An exciton in a polarizable monolayer in a magnetic field

The Rytova–Keldysh attraction with screening length r₀ = 1 is v = ∫₀^∞ e^(−t) dt/√(r² + t²). In excitonic units the relative motion in the continuum plane has H = −½∇² + V, with V = −v + 0.125r² for equal masses and zero pseudomomentum in a field B = 1. Enclose E, the second level with angular momentum m = 0.

Bounds are rounded outwards (lower ones down, upper ones up), and coefficients so as to lower each tangent and raise the parabola. Gaps and percentages come from the printed numbers.

Near 0, v ≈ ln(1.123/r) + r, and far out v ≈ 1/r − 1/r³. Since V ≥ −1/r, the Coulomb level with one node, n = 3/2, gives E ≥ −1²/(2·1.5²) = −2/9. V is convex in 1/r, so it lies above its tangent at r = 1.5, 0.725 − 1.502/r. Hence E ≥ 0.725 − 1.502²/(2·1.5²) ≥ 0.223. V is concave in r², so it lies below the parabola −0.5591 + 0.1568r² that touches at r = 2.3. Its frequency is ω = √0.3136, so E ≤ −0.5591 + 3ω ≤ 1.121.

Some values, each from the unrounded v:
r | r·v | V | tangent | parabola
0.06 | 0.179 | −2.99 | −24.3 | −0.559
0.2 | 0.379 | −1.89 | −6.79 | −0.553
0.5 | 0.592 | −1.15 | −2.28 | −0.520
1 | 0.755 | −0.630 | −0.777 | −0.402
2 | 0.881 | 0.0594 | −0.0260 | 0.0681
3 | 0.930 | 0.815 | 0.224 | 0.852
5 | 0.968 | 2.93 | 0.425 | 3.36
10 | 0.991 | 12.4 | 0.575 | 15.1

Temple's E ≥ ⟨H⟩ − variance/(ρ − ⟨H⟩) needs a floor ρ under all but two levels of m = 0. The tangent at r = 2.1, with n = 5/2, gives 1.587 − 3.065²/(2·2.5²) ≥ 0.835, which is below E. Counting nodes in a staircase below V gives ρ = 1.98.

Lehmann's and Ritz's bounds from (1 + αr)exp(−αr), with a geometric sequence of α chosen afresh in each row. The moments (uncertified) are Ritz's, and the variance is that of the mixture with the highest Temple bound. Gaps are relative to the last ⟨v⟩.
functions | first α | ratio | ⟨r⟩ | ⟨v⟩ | variance | lower | upper | gap/⟨v⟩ | seconds, given the α
2 | 1.2 | 1.3 | 2.27 | 0.584 | 0.32 | 0.70 | 1.05 | 0.61 | 0.06
3 | 1.4 | 1.3 | 2.21 | 0.566 | 0.12 | 0.85 | 0.98 | 0.23 | 0.04
4 | 1 | 1.3 | 2.11 | 0.577 | 0.074 | 0.883 | 0.945 | 0.11 | 0.04
6 | 1 | 1.2 | 2.08 | 0.575 | 0.014 | 0.9220 | 0.9291 | 0.012 | 0.06
9 | 1 | 1.2 | 2.07 | 0.576 | 5.3e-4 | 0.92654 | 0.92702 | 8.3e-4 | 0.09
13 | 0.9 | 1.2 | 2.07 | 0.576 | 1.2e-4 | 0.92686 | 0.92698 | 2.1e-4 | 0.1
18 | 1 | 1.2 | 2.07 | 0.576 | 1.1e-5 | 0.926959 | 0.926970 | 1.9e-5 | 0.2

So 0.926959 ≤ E ≤ 0.926970. Half of the variance comes from r < 2.6 with two functions, and from r < 0.037 with 18. Relative to ⟨v⟩, the earlier lower bounds fall short of the best upper one by 200% (Coulomb) and 122% (tangent).

Varying B:
B | tangent | parabola | lower | upper
0.35 | −0.101 | 0.282 | 0.13361 | 0.13371
0.7 | 0.0621 | 0.7232 | 0.54484 | 0.54491
1 | 0.223 | 1.121 | 0.92695 | 0.92697
1.4 | 0.457 | 1.666 | 1.45670 | 1.45684
2.8 | 1.341 | 3.63 | 3.39267 | 3.39311